Weighted cluster bounds for the Kondo–Heisenberg model on the two-leg ladder at n = 1

Spin-½ electrons move on an infinite one-dimensional lattice with sites A and B in each cell. Each site i also has a localized spin ½, labelled i′. Each cell's bonds, with the far end's cell offset in brackets, are of two types:
  α (legs): A–A(1), B–B(1), with t = 1, J′ = 0.2
  β (rungs): A–B, with t = 0.5, J′ = 0.05
Each site has three bonds.

  H = Σ_bonds [−t T_ij + J′ S_i′·S_j′] + Σ_sites J_K S_i·S_i′,

with T_ij = Σ_σ (c†_iσ c_jσ + h.c.) and S_i the spin at i. Here J_K = 1.5. There is n = 1 electron per site, and e is the ground-state energy per site. How well do clusters of 2 to 5 sites bound e from below?

Bounds are rounded outwards (lower ones down, upper ones up), and levels are rounded down unless marked “about”. Gaps and percentages come from the printed numbers.

Single bonds. Sharing each site's terms equally among its bonds writes H as a sum of two-site operators h.
  α, 2 per cell: h = −T_12 + 0.2 S_1′·S_2′ + 0.5(S_1·S_1′ + S_2·S_2′). With N = 0 to 4 electrons the lowest levels are −0.15, −0.175 − 0.05√439 ≥ −1.2227, −2.2042, −0.175 − 0.05√439 ≥ −1.2227 and −0.15.
  β, 1 per cell: h = −0.5 T_12 + 0.05 S_1′·S_2′ + 0.5(S_1·S_1′ + S_2·S_2′). The levels are −0.0375, −0.1375 − 0.025√651 ≥ −0.7754, −1.1817, −0.1375 − 0.025√651 ≥ −0.7754 and −0.0375.
The minima add, so e ≥ [2 × (−2.2042) − 1.1817]/2 ≥ −2.7951.

Upper bounds come from trial states. Uncorrelated sites, filled at random so as to minimize just the on-site terms, have energy −1.125. A Fermi sea among frozen local spins (hardly any net spin) gives e ≤ −1.4500. Matrix-product states of bond dimension 16, 40 and 100 give e ≤ −1.5328, −1.6385 and −1.6744. A gap is the distance from a lower bound to −1.6744, relative to the energy −1.125 + 1.6744 = 0.5494 gained over the uncorrelated sites.

Anderson's clusters. Averaging a ground state over the lattice's symmetries keeps its energy and gives equivalent terms equal means. All sites are equivalent. So if a cluster operator h has the same total coefficient, for each type of term, as one cell of H, then 2e = ⟨h⟩, which is at least the lowest level λ of h over all sectors of particle number and Sᶻ. Particle–hole symmetry makes a chemical potential unnecessary. A cluster's means refer to the lowest state of h, or to a mixture if there are several. The table gives the lower bound on e when each total is shared equally, and when the shares are optimized. Sites are named by position, so B1 is site B of cell 1.
row | sites | shape | bonds | largest sector | equal weights | optimized | gap | seconds
(a) | A0 B0 A1 | path | 1α 1β | 56 | −2.6242 | −2.3430 | 122% | <0.1
(b) | A0 B0 A1 B1 | 4-ring | 2α 2β | 346 | −2.2933 | −2.2933 | 113% | <0.1
(c) | A0 A1 B1 A2 | star | 2α 1β | 346 | −2.1218 | −1.8085 | 24% | 0.2
(d) | A0 B0 A1 B1 A2 | 4-ring, one dangling site | 3α 2β | 2252 | −2.0446 | −1.8058 | 24% | 6
Optimized, (c) with 4 sites beats every equal-weight row. At equal size, optimized (c) beats (b) despite having fewer bonds.

Number the sites as listed, from 1. Row (a) has bonds α 13, β 12. Its optimized weights round to
  h = −2 T_13 − 0.5 T_12 + 2.48 S_1·S_1′ + 0.52 S_3·S_3′ + 0.4 S_1′·S_3′ + 0.05 S_1′·S_2′.
With 0, 1, 2, … electrons the lowest levels are about −0.30, −3.20, −4.685, −4.687, −4.685, −3.20, −0.30. The proved minimum gives e ≥ −4.6870/2 = −2.3435. A separate certificate, not shown, has less rounded coefficients, and its own minimum over all particle numbers gives −2.3430.

Row (c) has bonds α 12 24, β 23. In its certificate, h is the sum over rows of the coefficient times the average of the operators.
operators | equal share | mean at equal shares (uncertified) | optimized coefficient, rounded
S_i·S_i′, total 3:
  S_1·S_1′, S_4·S_4′ | 1/2 | −0.40 | 0.02
  S_2·S_2′ | 1/4 | −0.13 | 2.98
  S_3·S_3′ | 1/4 | −0.69 | 0
The terms that leave no choice add −2(T_12 + T_24)/2 − 0.5 T_23 + 0.4(S_1′·S_2′ + S_2′·S_4′)/2 + 0.05 S_2′·S_3′.
The levels are about −0.21, −3.00, −3.613, −3.617, −3.617, −3.617, −3.613, −3.00, −0.21. The proved minimum gives e ≥ −3.6171/2 ≥ −1.8086. A separate certificate with less rounded coefficients gives −1.8085. Equal weights let ⟨S_2·S_2′⟩ exceed ⟨S_3·S_3′⟩ by 0.56, and the optimum brings both to about −0.32.

Reweighting (c) gains 0.3133, or 70% of its gap at equal weights.

The gap 0.1341 of (c) splits among the terms of H by the difference of their uncertified means:
term | coefficient per site | mean in the bound | in the best trial state | part of the gap
T_ij on α bonds | −1 | 1.105 | 0.894 | 0.211
T_ij on β bonds | −0.25 | 0.552 | 0.280 | 0.068
S_i·S_i′ | 1.5 | −0.323 | −0.437 | −0.171
S_i′·S_j′ on α bonds | 0.2 | −0.388 | −0.263 | 0.025
S_i′·S_j′ on β bonds | 0.025 | −0.126 | −0.068 | 0.001

Result: −1.8058 ≤ e ≤ −1.6744, a gap of 24%. The lower bound comes from row (d), by a separate certificate that is not shown. The best mean-field energy found, −1.4500, is too high by 0.2244 to 0.3558.